Excited levels of the Hulthén potential, bounded by tangent power laws

In the continuum in three dimensions, H = −½∇² + V(r) in atomic units, with V(r) = −0.01/(e^(0.01r) − 1). A level (n,ℓ) has n radial nodes and angular momentum ℓ. Bound (0,5), (1,4), (2,2), (3,1), (0,6), (2,3), (1,5), (0,8) and (6,0), with errors relative to each level's binding energy.

Bounds are rounded outwards (lower ones down, upper ones up). Errors and gaps come from the printed numbers.

Here V′ = 0.0001e^(0.01r)/(e^(0.01r) − 1)² is positive, and V″ = 0.000001(e^(0.01r) − 2e^(0.02r)/(e^(0.01r) − 1))/(e^(0.01r) − 1)². If V is a convex function of h(r), each tangent c + a h lies below V and bounds every level from below, by min–max. Concavity gives upper bounds. Any contact radius t is valid. The tables round the best t, and give the tangent's a and c, the level in the potential a h, and the bound that results. Errors are measured from the middle of the node count's intervals, in the last table.

For h = −1/r, rV″ + 2V′ = 0.000001(200 + r)e^(0.01r)/(e^(0.01r) − 1)² − 0.000002r e^(0.02r)/(e^(0.01r) − 1)³ is negative, so V is concave in h. Then a = 0.0001t²e^(0.01t)/(e^(0.01t) − 1)² and c = 0.0001t e^(0.01t)/(e^(0.01t) − 1)² − 0.01/(e^(0.01t) − 1). The Coulomb levels give E ≤ c − 0.5a²/N², with N = n + ℓ + 1. This is best where t³V′ = 0.0001t³e^(0.01t)/(e^(0.01t) − 1)² equals N².
level | N | t | a | c | level of a h | upper | error
(0,5) | 6 | 36 | 0.989270 | 0.0044026 | −0.0135924 | −0.009189 | 0.28%
(1,4) | 6 | 36 | 0.989270 | 0.0044026 | −0.0135924 | −0.009189 | 0.73%
(2,2) | 5 | 25 | 0.994808 | 0.0045842 | −0.0197929 | −0.015208 | 0.52%
(3,1) | 5 | 25 | 0.994808 | 0.0045842 | −0.0197929 | −0.015208 | 0.63%
(0,6) | 7 | 50 | 0.9794245 | 0.00417355 | −0.00978849 | −0.005614 | 0.54%
(2,3) | 6 | 36 | 0.989270 | 0.0044026 | −0.0135924 | −0.009189 | 1.1%
(1,5) | 7 | 50 | 0.9794245 | 0.00417355 | −0.00978849 | −0.005614 | 1.4%
(0,8) | 9 | 86 | 0.9405807 | 0.00360109 | −0.00546106 | −0.001859 | 2.1%
(6,0) | 7 | 50 | 0.9794 | 0.004174 | −0.009788 | −0.00561 | 3.6%

From below, V ≥ −1/r gives E ≥ −0.5/N²: −0.01389 for (0,5), −0.01389 for (1,4), −0.0200 for (2,2), −0.0200 for (3,1), −0.01021 for (0,6), −0.01389 for (2,3), −0.01021 for (1,5), −0.00618 for (0,8) and −0.01021 for (6,0).

A validated node count gives the true levels. They are shown with the gap between the best bounds above, the uncertified mean radius, and the local power 1 + rV″/V′ there:
level | E between | envelope gap | ⟨r⟩ | power
(0,5) | −0.0092150 and −0.0092149 | 51% | 39.5 | −1.03
(1,4) | −0.0092565 and −0.0092564 | 51% | 44.6 | −1.03
(2,2) | −0.0152877 and −0.0152876 | 31% | 34.7 | −1.02
(3,1) | −0.0153043 and −0.0153042 | 31% | 36.7 | −1.02
(0,6) | −0.0056443 and −0.0056442 | 81% | 53.8 | −1.05
(2,3) | −0.0092896 and −0.0092895 | 51% | 48.7 | −1.04
(1,5) | −0.0056941 and −0.0056940 | 81% | 60.0 | −1.06
(0,8) | −0.0018981 and −0.0018980 | 228% | 91.6 | −1.14
(6,0) | −0.005817 and −0.005816 | 79% | 75.3 | −1.09

Of the eight steps between these levels in order of energy, the envelopes prove (2,2) < (2,3). Concavity in −1/r itself (Baumgartner–Grosse–Martin) puts (1,4) below (0,5), (2,3) below (1,4), (3,1) below (2,2) and (1,5) below (0,6), in fact by 0.000042, 0.000033, 0.000017 and 0.000050.